An image state above a dielectric film

A film of thickness d = 5 and permittivity 11/9 lies on a metal, so v = 0.025/z + 0.2475Σ (−0.1)ⁿ⁻¹/(z + 5n) over n ≥ 1. In atomic units H = −½ d²/dz² + V on the continuum z > 0, with a hard wall at 0 and V = −v. Enclose E, the third level.

Bounds are rounded outwards (lower ones down, upper ones up), and coefficients so as to raise the parabola. Gaps and percentages come from the printed numbers.

Near 0, v ≈ 0.025/z + 0.04718, and far out v ≈ 0.25/z − (45/44)/z². Since V ≥ −0.25/z, the Coulomb level with two nodes, n = 3, gives E ≥ −0.25²/(2·3²) = −1/288. V is concave in z², so it lies below the parabola −0.002768 + 0.00000005348z² that touches at z = 130. Its frequency is ω = √0.00000010696, so E ≤ −0.002768 + 5.5ω ≤ −0.000969.

Some values, each from the unrounded v:
z | z·v | V | parabola
2 | 0.0919 | −0.0459 | −0.00277
8 | 0.167 | −0.0209 | −0.00276
20 | 0.208 | −0.0104 | −0.00275
40 | 0.227 | −0.00567 | −0.00268
60 | 0.234 | −0.00390 | −0.00258
80 | 0.238 | −0.00297 | −0.00243
100 | 0.240 | −0.00240 | −0.00223
200 | 0.245 | −0.00122 | −6.29e-4
400 | 0.247 | −6.19e-4 | 0.00579

Temple's E ≥ ⟨H⟩ − variance/(ρ − ⟨H⟩) needs a floor ρ under all but three levels. Counting nodes in a staircase below V gives ρ = −0.001459.

Lehmann's and Ritz's bounds from z (1 + (α − 0.025)z)exp(−αz), with a geometric sequence of α chosen afresh in each row. The moments (uncertified) are Ritz's, and the variance is that of the mixture with the highest Temple bound. Gaps are relative to the binding at the best upper bound.
functions | first α | ratio | ⟨z⟩ | ⟨v⟩ | variance | lower | upper | gap/binding | seconds, given the α
3 | 0.046 | 1.5 | 83.8 | 0.00371 | 4.2e-8 | −0.002349 | −0.002296 | 0.023 | 0.02
4 | 0.05 | 1.3 | 78.8 | 0.00409 | 1.6e-8 | −0.002330 | −0.002310 | 0.0086 | 0.02
5 | 0.06 | 1.3 | 75.7 | 0.00418 | 5.0e-9 | −0.0023156 | −0.0023115 | 0.0018 | 0.02
7 | 0.06 | 1.2 | 77.2 | 0.00411 | 3.4e-10 | −0.00231368 | −0.00231347 | 9.1e-5 | 0.02
10 | 0.06 | 1.2 | 77.2 | 0.00411 | 4.1e-12 | −0.0023134871 | −0.0023134855 | 6.9e-7 | 0.03

So −0.0023134871 ≤ E ≤ −0.0023134855. Half of the variance comes from z < 4.7 with three functions, and from z < 140 with 10. Relative to the binding energy, the earlier lower bound falls short of the best upper one by 50% (Coulomb). The state is bound by about 63.0 meV, 4.1 nm above the wall on average.

Some low levels:
level | parabola | lower | upper
1 | −0.00812 | −0.0114560 | −0.0114559
2 | −0.0022 | −0.0043837 | −0.0043836
3 | −0.000969 | −0.0023135 | −0.0023134
4 | −0.000535 | −0.0014284 | −0.0014282
The first two levels' upper bounds give binding energies in the ratio 2.6, against 4 for 1/z.